Building a superpotential for a rounded exponential well, one function at a time

In the continuum in three dimensions, H = −∇² + V(r) (ħ = 1, mass ½), with V(r) = −15(1 + r)e^(−r). Bound the lowest level E with ℓ = 0 and with ℓ = 1 by factorizing H. Errors are relative to the binding energy.

Bounds are rounded outwards (lower ones down, upper ones up). Errors come from the printed numbers, unless stated otherwise.

For ℓ = 0 and any φ(r), let A = d/dr − 1/r + φ. On reduced radial functions H = A†A + L, where L = V + φ′ + 2φ/r − φ², so E ≥ inf L (Barta), as A†A ≥ 0. If the solution of Au = 0 has a finite norm and energy, it gives the upper bound ⟨L⟩. Maximizing inf L is a convex problem. Of 27 candidate terms, each step adds the one that does best and can be rounded and proved in interval arithmetic, with near ties going to the shorter formula. A few of the others, picked by rank, are compared with it, using unrounded and uncertified optima. The tables give each step's bounds, L at a few radii, and the time to round and prove the lower bound. Errors are measured from the middle of the node count's interval.

1. Alone, r/(4 + r²) leaves an error of 2.2%. Using r e^(−0.25r²) instead would make it 1.6 times as large, and using r/√(1 + r²) instead would make it 1.9 times as large. With φ = 7.6r/(4 + r²), L = 22.8/(4 + r²) − 15e^(−r) − 15r e^(−r) − 72.96r²/(4 + r²)² ≥ −9.41, tightest at r ≈ 0.92. Here u = r (4 + r²)^(−3.8).
2. Adding r/√(4 + r²) removes 58% of the error. That gain would be 94% as large with r e^(−0.25r²), under 1% with 1/√r and under 1% with a constant. With φ = 4r/(4 + r²) + 1.81r/√(4 + r²), L = 5.43/√(4 + r²) + 12/(4 + r²) − 3.2761r²/(4 + r²) − 16.29r²/(4 + r²)^(3/2) − 15e^(−r) − 15r e^(−r) − 24r²/(4 + r²)² ≥ −9.293, tightest at r ≈ 0 and 1.1. Here u = r (4 + r²)⁻² exp(−1.81√(4 + r²)).
3. Adding r e^(−0.5r) removes 90% of the error. That gain would be 96% as large with r/√(0.25 + r²), 82% with e^(−0.5r) and 60% with 1/r. With φ = −0.7r/(4 + r²) + 3.03r/√(4 + r²) + 0.6582r e^(−0.5r), φ′ = 0.7(2 + r)(r − 2)/(4 + r²)² + 12.12/(4 + r²)^(3/2) + 0.3291(2 − r)e^(−0.5r) and L ≥ −9.2154, tightest at r ≈ 0.53 and 1.2.
4. Adding r e^(−0.25r²) removes 68% of the error. That gain would be 88% as large with r e^(−2r). With φ = r/(4 + r²) + 2.835r/√(4 + r²) + 0.576r e^(−0.5r) − 0.2564r e^(−0.25r²), φ′ = −(2 + r)(r − 2)/(4 + r²)² + 11.34/(4 + r²)^(3/2) + 0.288(2 − r)e^(−0.5r) + 0.1282(r² − 2)e^(−0.25r²) and L ≥ −9.2096, tightest at r ≈ 0.51 and 1.2.
5. Adding r/√(0.04 + r²) removes 85% of the error. That gain would be 97% as large with r e^(−2r). The term r/(4 + r²) drops out. With φ = 2.918r/√(4 + r²) + 0.8186r e^(−0.5r) − 0.209r e^(−0.25r²) − 0.02217r/√(0.04 + r²), φ′ = 11.672/(4 + r²)^(3/2) + 0.4093(2 − r)e^(−0.5r) + 0.1045(r² − 2)e^(−0.25r²) − 0.11085/(1 + 25r²)^(3/2) and L ≥ −9.20725, tightest at r ≈ 0.15, 0.56, 1.2 and 2.2.

A validated node count gives −9.20683952 < E < −9.20683950.
step | lower | error | upper | error | L(0.1) | L(0.49) | L(0.86) | L(1.3) | L(2) | time
1 | −9.41 | 2.2% | −9.156 | 0.55% | −9.29 | −9.29 | −9.40 | −9.20 | −7.80 | 10 ms
2 | −9.293 | 0.94% | −9.2036 | 0.035% | −9.269 | −9.179 | −9.249 | −9.271 | −8.688 | 20 ms
3 | −9.2154 | 0.093% | −9.206747 | 0.0010% | −9.1087 | −9.2150 | −9.2129 | −9.2136 | −9.1140 | 40 ms
4 | −9.2096 | 0.030% | −9.2068380 | 0.000016% | −9.1272 | −9.2094 | −9.2077 | −9.2093 | −9.2039 | 70 ms
5 | −9.20725 | 0.0045% | −9.20683938 | 1.4×10⁻⁶% | −9.20400 | −9.20711 | −9.20685 | −9.20713 | −9.20676 | 0.1 s

Refitting without one term multiplies the final unrounded error by 640 (r/√(4 + r²)), 69 (r e^(−0.5r)), 28 (r e^(−0.25r²)) and 11 (r/√(0.04 + r²)). At step 5 the dual optimum (uncertified), the lowest-energy distribution that these terms can't rule out, puts probabilities 0.032, 0.445, 0.488 and 0.035 at r ≈ 0.147, 0.560, 1.18 and 2.21. Its ⟨r⟩ ≈ 0.907 and ⟨V⟩ ≈ −11.5 compare with the true 0.906 and −11.5.

For ℓ = 1, L = V + φ′ + 4φ/r − φ².

1. Alone, r/(4 + r²) leaves an error of 5.6%. Using r/√(1 + r²) instead would make it 1.2 times as large, and using r e^(−0.5r) instead would make it 1.2 times as large. With φ = 7.5r/(4 + r²), L = 37.5/(4 + r²) − 15e^(−r) − 15r e^(−r) − 71.25r²/(4 + r²)² ≥ −6.54, tightest at r ≈ 1.3. Here u = r² (4 + r²)^(−3.75).
2. Adding r e^(−0.2r) removes 97% of the error. That gain would be 79% as large with r/(25 + r²). With φ = 2.05r/(4 + r²) + 1.31r e^(−0.2r), L = 6.55e^(−0.2r) − 0.262r e^(−0.2r) − 1.7161r²e^(−0.4r) + 10.25/(4 + r²) − 5.371r²e^(−0.2r)/(4 + r²) − 15e^(−r) − 15r e^(−r) − 8.3025r²/(4 + r²)² ≥ −6.2017, tightest at r ≈ 1.2.
3. Adding r e^(−0.04r²) removes 76% of the error. That gain would be 78% as large with r/√(1 + r²). With φ = 2.13r/(4 + r²) + 1.177r e^(−0.2r) + 0.0971r e^(−0.04r²), φ′ = −2.13(2 + r)(r − 2)/(4 + r²)² + 0.2354(5 − r)e^(−0.2r) + 0.003884(25 − 2r²)e^(−0.04r²) and L ≥ −6.1943, tightest at r ≈ 1.4.

A validated node count gives −6.19201 < E < −6.19200.
step | lower | error | upper | error | L(0.4) | L(0.84) | L(1.3) | L(1.8) | L(3) | time
1 | −6.54 | 5.6% | −6.095 | 1.6% | −5.72 | −6.22 | −6.53 | −6.17 | −3.90 | 10 ms
2 | −6.2017 | 0.16% | u ∉ L² | – | −6.1645 | −6.1967 | −6.2008 | −6.1826 | −6.1702 | 40 ms
3 | −6.1943 | 0.037% | u ∉ L² | – | −6.1889 | −6.1911 | −6.1939 | −6.1910 | −6.1934 | 50 ms

At step 3 the dual optimum (uncertified), the lowest-energy distribution that these terms can't rule out, puts probabilities 0.195, 0.758 and 0.047 at r ≈ 0.540, 1.42 and 3.12. Its ⟨r⟩ ≈ 1.33 and ⟨V⟩ ≈ −9.40 compare with the true 1.33 and −9.39.

These factorizations alone put the excitation energy between 3.012 and 3.113.